Gap of an XYZ ferromagnet at its factorizing field on the dice lattice

Spins ½ sit on the dice lattice (each hub site has 6 neighbours; each rim site has 3 neighbours). H sums a term h over the bonds: P + (2/3)Q, where P projects on |↑↑⟩ − 2|↓↓⟩ and Q on the singlet. Bound the least nonzero level Δ in the limit of large tori.

All bounds are rounded outwards (lower ones down, upper ones up). The percentage width comes from the printed bounds.

In Pauli matrices, h = 5/12 − (11/30)XX′ + (1/30)YY′ + (1/12)ZZ′ − (3/20)(Z + Z′). The two uniform products of |↑⟩ ± (√2/2)|↓⟩ have zero energy, and overlap by 1/3 per site.

Upper bounds. Call one ground state's spin 0 and the orthogonal spin 1. Then h gives 01 the energy 11/15 and 11 the energy 1/5, with amplitude 1/15 for 01 ↔ 10 and −√2/5 for 01 ↔ 11. Waves of a few flips become orthogonal to both ground states on large tori. One flip spread evenly over all sites costs 4 × 4/5 = 16/5. The normalized uniform waves of one flip on hub sites, one flip on rim sites and two on bonds have the matrix [[22/5,√2/5,−2√3/5], [√2/5,11/5,−√6/5], [−2√3/5,−√6/5,16/3]], whose lowest level gives Δ ≤ 2.12. The best one-flip Bloch wave found gives Δ ≤ 2.17. Bloch waves of all configurations within 1, 2 moves of one flip (9, 45 per cell, 0.05 s) give 2.12, 2.11, and 97.8% of the best one's weight is on single flips. Allowing up to 4 moves gains nothing in the first 3 digits.

Lower bounds come from H² ≥ γH. In H², products of disjoint bonds are ≥ 0, and adjacent ones obey {h,h′} ≥ −c(h + h′), with c set by the worse parity sector of three spins:
on ↓↑↑, ↑↓↑, ↑↑↓, ↓↓↓: h + h′ = [[8,−5,0,−6], [−5,10,−5,0], [0,−5,8,−6], [−6,0,−6,24]]/15, {h,h′} = [[30,−40,61,−102], [−40,50,−40,60], [61,−40,30,−102], [−102,60,−102,288]]/225, c = 31/120
Also (2/3)h ≤ h² ≤ h. So each bond is left with γ = 2/3 − 7 × 31/120 ≈ −1.1, which proves nothing.

Knabe's argument squares the star of bonds at each site, which counts each adjacent pair once and each h² twice. The star of 6 at hub sites has gap ≥ 0.692 and the star of 3 at rim sites has gap 3/5. Then each bond is left with γ = 0.692 + 3/5 − 1, and Δ ≥ 0.292.
The squares of bonds have gap ≥ 1.038 (a root of 75x³ − 525x² + 1096x − 656). Square each instead, correct the count of h², and pay c for the adjacent pairs left over. Then each bond is left with γ = 2 × 1.038 − 1 − 3 × 31/120, and Δ ≥ 0.301.

A semidefinite program instead splits H² − γH, sharing out its nearby products and each P and Q among clusters so that every cluster's operator is ≥ 0:
clusters added | shapes so far | unknown weights | Δ ≥ | seconds
three connected sites | 3 | 6 | fails (≈ −1.0) | 0.02
a site with its neighbours and all their mutual bonds | 5 | 13 | 0.466 | 0.1
loops of 4 and 6 sites | 7 | 24 | 1.33 | 0.2
all connected sets of 4 | 13 | 66 | 1.37 | 0.3
all connected sets of 5 | 40 | 376 | 1.56 | 0.9
two loops with a common bond, up to 7 sites | 42 | 408 | 1.75 | 1
Without the products of disjoint bonds, the last row would give 0.491.

So 1.75 ≤ Δ ≤ 2.11, a width of 17% of the upper bound.